Which of these lower bounds are real? 8 electrons in 7 orbitals of C₆ as a flat ring with equal angles and spacing 2.10 Å

C₆, as a flat ring with equal angles and spacing 2.10 Å. It lies in the xy plane. We keep 8 electrons in 7 localized RHF/6-31G orbitals, and freeze the other 28. Filled in the mean field: 1 = s(C3), 2 = σ(C2–C1–C6), 3 = py(C1) + p(C2) − p(C3) + py(C4) + p(C5) − p(C6), 4 = πz(C2–C3). Empty: 5 = πz*(C2–C3), 6 = p(C1) − p(C2) + p(C5), 7 = p(C1) − p(C4).
H = Σ h_pq E_pq + ½ Σ (pq|rs) (E_pq E_rs − δ_qr E_ps), where E_pq = a†_p↑ a_q↑ + a†_p↓ a_q↓. It is defined by its integrals rounded to whole millihartree, with h_pq = h_qp and (pq|rs) = (qp|rs) = (rs|pq). Only the (pq|pq) of at least 1 and the others of size 15 or more are shown.
h11 = −2773, h22 = −2225, h33 = −2024, h44 = −2252, h55 = −2272, h66 = −2048, h77 = −1693, h13 = 27, h16 = 30, h17 = −109, h23 = −73, h26 = −23, h27 = −27, h37 = −117, h45 = 141
(11|11) = 560, (11|22) = 168, (11|33) = 238, (11|44) = 365, (11|55) = 404, (11|66) = 236, (11|77) = 242, (22|22) = 460, (22|33) = 257, (22|44) = 223, (22|55) = 224, (22|66) = 312, (22|77) = 211, (33|33) = 255, (33|44) = 227, (33|55) = 235, (33|66) = 245, (33|77) = 268, (44|44) = 359, (44|55) = 390, (44|66) = 301, (44|77) = 207, (55|55) = 437, (55|66) = 326, (55|77) = 207, (66|66) = 381, (66|77) = 208, (77|77) = 426
(12|12) = 1, (13|13) = 26, (14|14) = 50, (15|15) = 58, (16|16) = 8, (17|17) = 17, (23|23) = 20, (24|24) = 4, (25|25) = 3, (26|26) = 67, (27|27) = 7, (34|34) = 5, (35|35) = 5, (36|36) = 9, (37|37) = 80, (45|45) = 158, (46|46) = 9, (47|47) = 3, (56|56) = 12, (57|57) = 4, (67|67) = 5
(11|17) = 59, (11|26) = 19, (11|45) = −148, (22|13) = −18, (22|26) = −73, (22|37) = 71, (22|45) = 52, (44|17) = 26, (44|23) = 25, (44|26) = 38, (55|17) = 35, (55|23) = 29, (55|26) = 49, (66|13) = −19, (66|23) = 28, (66|26) = 34, (66|36) = 20, (66|37) = 34, (66|45) = 80, (77|13) = 34, (77|17) = −22, (77|37) = −96, (77|45) = −30
(13|37) = −21, (13|45) = −19, (14|15) = −52, (17|45) = −27, (23|45) = 15, (26|37) = −20, (26|45) = 26, (36|45) = 18, (37|45) = 23

Several shortcuts offer a lower bound on the lowest singlet level without proving a gap. The aim is to refute each with a trial state, or else to prove it properly. The exact low levels and their states were computed first, by diagonalization. No proof relies on them, but they were used to pose the problem, and help to choose where to start and when to stop. A ket such as |222u0d0⟩ is the normalized, spin-adapted configuration with those occupations n1, n2, …, where u and d are single electrons that raise and lower the running spin by ½ (Condon–Shortley phases, creators in orbital order). Numbers are shown rounded, so 0.00 need not be exactly zero, and bounds are rounded outwards. Any number whose inputs aren't all shown comes from unrounded values, and a list of the lowest or largest may stop within a tie.

Setting up
E₁ ≤ E₂ ≤ … are the levels of H on the 490 singlet configurations of 8 electrons.
Measure energies from ⟨2222000|H|2222000⟩ = −11214. The mean field of |2222000⟩, F_pq = h_pq + Σ_r n_r [(pq|rr) − ½(pr|rq)], has F11 = −748, F22 = −494, F33 = −376, F44 = −322, F55 = 10, F66 = 47, F77 = 56, F12 = −8, F13 = −25 and F67 = −44, with the rest at most 2 in size.
The lowest diagonal energies:
  |2222000⟩ at 0
  ⟨222u0d0|H|222u0d0⟩ = F66 − F44 − (44|66) + 2(46|46) = 47 + 322 − 301 + 2·9 = 86
  ⟨22u2d00|H|22u2d00⟩ = F55 − F33 − (33|55) + 2(35|35) = 10 + 376 − 235 + 2·5 = 161
  |222u00d⟩ at 177

A trial state for E₁
Let ψ be the normalized lowest state in a trial space of selected configurations, with the mean μ (an upper bound), the residual r = (H − μ)ψ and the variance σ² = |r|². Select |2222000⟩, |2220200⟩, |2202002⟩, |2022020⟩, |0222200⟩, |22uud0d⟩ and |2u2udd0⟩. Their matrix's lower triangle:
  |2222000⟩: 0
  |2220200⟩: 158, 216
  |2202002⟩: 80, 0, 633
  |2022020⟩: 67, 0, 0, 809
  |0222200⟩: 58, 50, 0, 0, 1013
  |22uud0d⟩: 40, 40, 40, 0, 0, 458
  |2u2udd0⟩: 38, 45, 0, 45, 0, −28, 534.5
Then μ = −95.56 and σ² = 9690. Here ψ = 0.89|2222000⟩ − 0.44|2220200⟩ − 0.10|2202002⟩ − 0.06|2022020⟩ − 0.03|0222200⟩ − 0.03|22uud0d⟩ − 0.02|2u2udd0⟩. The trial space holds the lowest configuration and the six that couple to it most. It was picked from eight simple trial spaces, favouring those for which the exact level shows that shortcuts fail. If the first level is E and the second is at least β > μ, then ⟨(H − E)(H − β)⟩ ≥ 0 gives Temple's bound E ≥ μ − σ²/(β − μ), whose last term is the loss.

The shortcuts (none of them proved, with Δ = H_ff − μ)
  (a) Temple's formula with the second Ritz value: β = 260.5 gives −95.6 − 9690/356 = −122.8
  (b) Temple's formula with the second diagonal energy: β = 86 gives −95.56 − 9690/181.6 = −148.9
  (c) Weinstein's μ − σ, as some level lies within σ of μ: −95.6 − √9690 = −194.0
  (d) Second order, doubled for safety, μ − 2 Σ r²/Δ: −95.6 − 2(51²/911 + 40²/1209 + 30²/733 + …) = −119.2
  (e) The line through the lowest configuration's and ψ's variance and mean, at zero variance: −95.56·50150/(50150 − 9690) = −118.4

What could they have missed?
A configuration with coupling r that lies Δ higher should lower a state by the gain √(Δ²/4 + r²) − Δ/2. The gains for ψ add up to 12, as if its residual lay 9690/11.78 = 823 above μ, so any β much above 730 is suspect. But the residual can't warn of a state that ψ barely couples to. Each low configuration, less the gains from those above it:
  |2222000⟩: 0 − 125 = −125, with 0.89 in ψ
  |222u0d0⟩: 86 − 98 = −12, with r = 0
  |22u2d00⟩: 161 − 48 = 113, with r = 0
  |222u00d⟩: 177 − 89 = 88, with r = 0

To second order, E₁ ≈ −107. So try to prove E₁ > −194, which takes a lower bound on E₁.

A lower bound on E₁
The bootstrap bounds an operator from below by writing it, at fixed electron number and spin, as a constant plus spin-summed squares |O|² = O†O of combinations of aa, a†a† or a†a (the P, Q and G conditions). Its certificates are checked exactly but not printed. The bootstrap of H itself gives E₁ ≥ −114.6. In |2222000⟩ the squares add up to 114.6, with 80 from densities, 6 from spin densities, 10 from hole pairs and the rest from electron pairs. That includes 68 from 107|E_45 + 0.6E_54 + 0.4n6 + 0.3E_26 + 0.3E_37 + …|² and 11 from 76|E_37 − E_26 + 0.4(n2 − 2) − 0.3E_13 + 0.2E_73 + 0.13 + …|².

Hence E₁ ≥ −114.6, which is above −118.4. So (a), (b), (c), (d) and (e) are true.

Result
So E₁ lies in [−114.6, −95.5], a window of 19.1.
  (a) −122.77: true, with at least 8.1 to spare
  (b) −148.9: true, with at least 34 to spare
  (c) −194.0: true, with at least 79 to spare
  (d) −119.16: true, with at least 4.5 to spare
  (e) −118.4: true, with at least 3.8 to spare
Diagonalization gives E₁ = −108.48 and E₂ = 2 (computed). So (a) and (b) reached a true bound from a false β.

A second case: 8 electrons in a triplet, with the same Hamiltonian

Several shortcuts offer a lower bound on the lowest triplet level without proving a gap. The aim is to refute each with a trial state, or else to prove it properly. Again the exact levels and states were used to pose the problem, and help to choose where to start and when to stop.

Setting up
E₁ ≤ E₂ ≤ … are the levels of H on the 588 triplet configurations of 8 electrons.
Measure energies from ⟨222uu00|H|222uu00⟩ = −11272. The mean field of |222uu00⟩ has F11 = −713, F22 = −492.5, F33 = −368, F44 = −190.5, F55 = −82.5, F66 = 70.5, F77 = 55.5, F12 = −8, F13 = −27, F26 = 10.5 and F67 = −44, with the rest at most 6.5 in size.
The lowest diagonal energies:
  |222uu00⟩ at 0
  ⟨222u0u0|H|222u0u0⟩ = F66 − F55 + ½(55|55) − (55|66) + ½(45|45) − ½(46|46) + ½(56|56) = 70.5 + 82.5 + ½·437 − 326 + ½·158 − ½·9 + ½·12 = 126
  ⟨22u2u00|H|22u2u00⟩ = F44 − F33 + ½(44|44) − (33|44) + ½(34|34) − ½(35|35) + ½(45|45) = −190.5 + 368 + ½·359 − 227 + ½·5 − ½·5 + ½·158 = 209
  |2220uu0⟩ at 217, |22uuud0⟩ at 218, |22u200u⟩ at 222

A trial state for E₁
Select |222uu00⟩, |220uu02⟩ and |202uu20⟩. Their matrix's lower triangle:
  |222uu00⟩: 0
  |220uu02⟩: 80, 616
  |202uu20⟩: 67, 0, 853
Then μ = −15.3 and σ² = 4100. Here ψ = 0.99|222uu00⟩ − 0.13|220uu02⟩ − 0.08|202uu20⟩. The trial space holds the lowest configuration and the two that couple to it most. It was picked from eight simple trial spaces, favouring those for which the exact level shows that shortcuts fail.

The shortcuts (none of them proved, with Δ = H_ff − μ)
  (a) Temple's formula with the second Ritz value: β = 626 gives −15.3 − 4100/641 = −21.7
  (b) Temple's formula with the second diagonal energy: β = 126 gives −15.3 − 4100/141.3 = −44.3
  (c) Weinstein's μ − σ, as some level lies within σ of μ: −15.3 − √4103 = −79.4
  (d) Second order, doubled for safety, μ − 2 Σ r²/Δ: −15.3 − 2(19²/278 + 22²/637 + 20²/622 + …) = −29.4
  (e) The line through the lowest configuration's and ψ's variance and mean, at zero variance: −15.3·14800/(14800 − 4100) = −21.2

What could they have missed?
The gains for ψ add up to 7.0, as if its residual lay 4100/7.05 = 582 above μ, so any β much above 570 is suspect. Each low configuration, less the gains from those above it:
  |222uu00⟩: 0 − 22 = −22, with 0.99 in ψ
  |222u0u0⟩: 126 − 85 = 41, with r = 0
  |22u2u00⟩: 209 − 49 = 160, with r = 0
  |2220uu0⟩: 217 − 59 = 158, with r = 0

To second order, E₁ ≈ −22. So try to prove E₁ > −79.4, which takes a lower bound on E₁.

A lower bound on E₁
The bootstrap of H itself gives E₁ ≥ −29.2. In |222uu00⟩ the squares add up to 29.2, with 14 from densities, 4 from spin densities, 4 from hole pairs and the rest from electron pairs. That includes 11 from 78|E_37 − 0.8E_26 + 0.4(n2 − 2) − 0.3(n1 − 2) + 0.2E_73 + …|² and 2.2 from 69|E_26 + 0.5E_37 + 0.5E_45 − 0.4n7 + 0.08E_62 + 0.07 + …|².

Hence E₁ ≥ −29.2, which is above −29.4. So (b), (c) and (d) are true.

To second order, E₁ ≈ −22.4. So try to prove E₁ < −21.2, which takes an upper bound on E₁.

Improving the trial state for E₁
Each addition cancels its share of σ², but brings new residuals.
Candidates to add:
  |22uuu0d⟩: r = 0.13·104 + 0.989·5.8 = 19, Δ = 278, gain 1.3, share 9%
  |22udu0u⟩: r = 0.125·62 + 0.989·1.4 = 9.1, Δ = 295, gain 0.28, share 2%
  |2uduu20⟩: r = −0.989·17 − 0.076·66.5 = −21.9, Δ = 637, gain 0.75, share 12%
  |2uuuudd⟩: r = 0.989·25.8 − 0.125·26 − 0.076·26 = 20.3, Δ = 622, gain 0.66, share 10%
  |2uduuud⟩: r = 0.989·16.33 − 0.125·13.1 − 0.076·13 = 13.52, Δ = 529, gain 0.345, share 4%
  |200uu22⟩: r = −0.125·67 − 0.076·80 = −14.5, Δ = 1502, gain 0.14, share 5%
  |u22200u⟩: r = 0.989·11 = 11, Δ = 635, gain 0.19, share 3%
  |u22uu0d⟩: r = 0.989·18.5 − 0.13·24 = 15.2, Δ = 516, gain 0.45, share 6%
  |u2duu02⟩: r = −0.989·17 − 0.125·35 = −21.2, Δ = 974, gain 0.46, share 11%
This step's goal is to bring the upper bound on E₁ below −21.3. Steps of up to six configurations were tried, but the best of each size falls short of that. Add all but |22udu0u⟩, |200uu22⟩ and |u22200u⟩, the best six of these for μ. Then μ = −19.2 and σ² = 2130. Choosing by share gives μ = −19.2, σ² = 1970.
The largest |r| are 17 on |022uu02⟩, 16 on |200uu22⟩ and 11 on |u22200u⟩. Totals above each cut:
  above 10: three configurations, gain 0.54, share 32%
  above 5: 22 configurations, gain 2.5, share 82%
  above 3: 37 configurations, gain 2.9, share 95%
This step's goal is to bring the upper bound on E₁ below −21.3. Of the cuts on |r| that were tried (10 and 5), take the highest that meets the goal. Add all above 5, and then any whose new residuals are above it, which takes the trial space from nine to 40 configurations. Then μ = −22.2 and σ² = 311.

Hence E₁ ≤ −22.2, which is below −21.7. So (a) and (e) are false.

Result
So E₁ lies in [−29.2, −22.2], a window of 7.
  (a) −21.71: false, by at least 0.49
  (b) −44.3: true, with at least 15 to spare
  (c) −79.4: true, with at least 50 to spare
  (d) −29.4: true, with at least 0.2 to spare
  (e) −21.2: false, by at least 1
Diagonalization gives E₁ = −22.64 and E₂ = 55 (computed). So (b) reached a true bound from a false β.